Local-energy lower bounds in the ³Pᵉ sector of the two-electron ion with Z = 1.5

Two electrons move in continuous space around a fixed nucleus of charge 1.5. In atomic units,
H = p₁²/2 + p₂²/2 − 1.5/r₁ − 1.5/r₂ + 1/r₁₂.
The ³Pᵉ sector has L = 1, even parity and antisymmetry in the positions of 1 and 2. It has no s orbitals, so its continuum starts at E∞ = −0.28125, the 2p energy of the one-electron ion. Bound the bottom E₁ of its spectrum from below without knowing any higher level, with gaps relative to the binding energy B = E∞ − E₁.

Bounds and the final range are rounded outwards (lower ends down, upper ends up). Gaps come from the printed numbers.

Barta's inequality. Every function of the sector with L_z = 1 is A times a function of r₁, r₂, r₁₂, with wⱼ = xⱼ + iyⱼ and A = w₁z₂ − z₁w₂. Take φ = N exp(−S) with N = A, which needn't be normalizable. Writing ψ = φf gives ⟨H⟩ = ∫ |φ|² Σᵢ|∇ᵢf|²/(2mᵢ) + ⟨Hφ/φ⟩, so E₁ is at least the infimum of the local energy Hφ/φ = V + Σᵢ(ΔᵢS − |∇ᵢS|² + 2∇ᵢS·∇ᵢN/N)/(2mᵢ), as the kinetic energy annihilates N. The poles of the potential V cancel if S's slope in each distance is exactly that pair's reduced mass times its attraction, divided by 1 plus the order of N's zero where that pair meets, here 1 × 1.5/2 and −0.5 × 1/2. That gives S₀ = 0.75r₁ + 0.75r₂ − 0.25r₁₂ and, with θᵢ the angle at particle i,
Hφ/φ = −0.625 + 0.1875 cos θ₁ + 0.1875 cos θ₂.
This is least on a straight line, since a stationary triangle would need all three cosines' coefficients to share a strict sign. With particle 1, 2 or 3 in the middle it is −0.625, −0.625 or −0.25, so E₁ ≥ −0.625. Dropping the repulsion gives −0.5625, which is better. From above, 154 Hylleraas terms give E₁ ≤ −0.354916, which sets the scale B ≈ 0.07367.

Cubic corrections. Take S = S₀ + P/(ℓ² + r₁² + r₂²) with ℓ = 6, where the cubic P leaves those slopes unchanged wherever two particles meet. Hφ/φ is concave in P, so the best P solves a convex problem. Its terms were dropped one at a time, always the one least missed on a sample of triangles. The table admits them in the reverse order, and gives the best bound so far:
term added | E₁ ≥ | gap/B
(r₁ + r₂)(r₁r₂ − r₁₂²) | −0.625 | 3.7
r₁₂² | −0.544 | 2.6
(r₁³ + r₂³) | −0.462 | 1.5
r₁₂³ | −0.461 | 1.4
[r₁r₂(r₁ + r₂ − r₁₂) + r₁₂(r₁² + r₂²)/2] | −0.4184 | 0.86
(r₁² + r₂²) | −0.4039 | 0.66
With all the terms, ℓ = 1 gives −0.4208, ℓ = 3 gives −0.4093, ℓ = 10 gives −0.4126 and ℓ = 30 gives −0.485.

Certificates. Clearing denominators turns Hφ/φ − E into a polynomial of degree 11, and its Bernstein coefficients are checked to be nonnegative on boxes of size and shape that cover all triangles, however large. With P's coefficients rounded, which can cost a little,
P = 0.57r₁₂² − 0.11(r₁ + r₂)(r₁r₂ − r₁₂²) proves E₁ ≥ −0.546;
P = 0.81r₁₂² − 0.18(r₁³ + r₂³) − 0.059(r₁ + r₂)(r₁r₂ − r₁₂²) proves E₁ ≥ −0.463;
P = 0.97(r₁² + r₂²) + 0.398r₁₂² − 0.37(r₁³ + r₂³) − 0.128r₁₂³ − 0.215(r₁ + r₂)(r₁r₂ − r₁₂²) + 0.248[r₁r₂(r₁ + r₂ − r₁₂) + r₁₂(r₁² + r₂²)/2] proves E₁ ≥ −0.4043. On a few triangles, the local energy of S₀ compares as follows with that for the last P, whose three parts use the unrounded slopes:
r₁, r₂, r₁₂ | Hφ/φ for S₀ | S's three slopes | V | terms linear in S | quadratic term | Hφ/φ
2, 4, 2 | −0.625 | 0.755, 0.614, −0.148 | −0.625 | 0.756 | −0.516 | −0.385
2, 4, 4 | −0.414 | 0.766, 0.641, −0.110 | −0.875 | 0.944 | −0.428 | −0.359
2, 10, 12 | −0.250 | 0.822, 0.458, −0.0778 | −0.817 | 0.887 | −0.349 | −0.279
4, 20, 20 | −0.423 | 0.810, 0.366, −0.0277 | −0.400 | 0.433 | −0.384 | −0.351
6, 8, 10 | −0.363 | 0.658, 0.510, −0.0275 | −0.3375 | 0.2925 | −0.3254 | −0.3704
8, 10, 2 | −0.625 | 0.649, 0.506, −0.170 | 0.1625 | −0.0733 | −0.3918 | −0.3026

What holds the cubic bound down at ℓ = 6. The dual optimum (uncertified) is a distribution over the triangles where Hφ/φ is least, here with r₁ ≤ r₂. Each row merges nearby triangles and shows the heaviest:
weight | r₁, r₂, r₁₂
67% | 4.69, 4.70, 7.83
18% | 1.34, 2.62, 1.28 (flat)
15% | infinitely large, as ≈ 0 : 1.00 : 1.00 (flat)
< 1% | all others

Higher degrees. Take S = S₀ + P/(ℓ² + r₁² + r₂²)ⁿ, with P of degree 2n + 1 and ℓ from a coarse scan:
n | coefficients | ℓ | E₁ ≥ | gap/B | seconds
1 | 6 | 6 | −0.4039 | 0.66 | 0.5
2 | 23 | 6 | −0.3627 | 0.11 | 3
3 | 55 | 4 | −0.3564 | 0.020 | 10
4 | 106 | 6 | −0.355106 | 0.0026 | 60
So −0.355106 ≤ E₁ ≤ −0.354916. The binding energy lies between 0.073666 and 0.073856.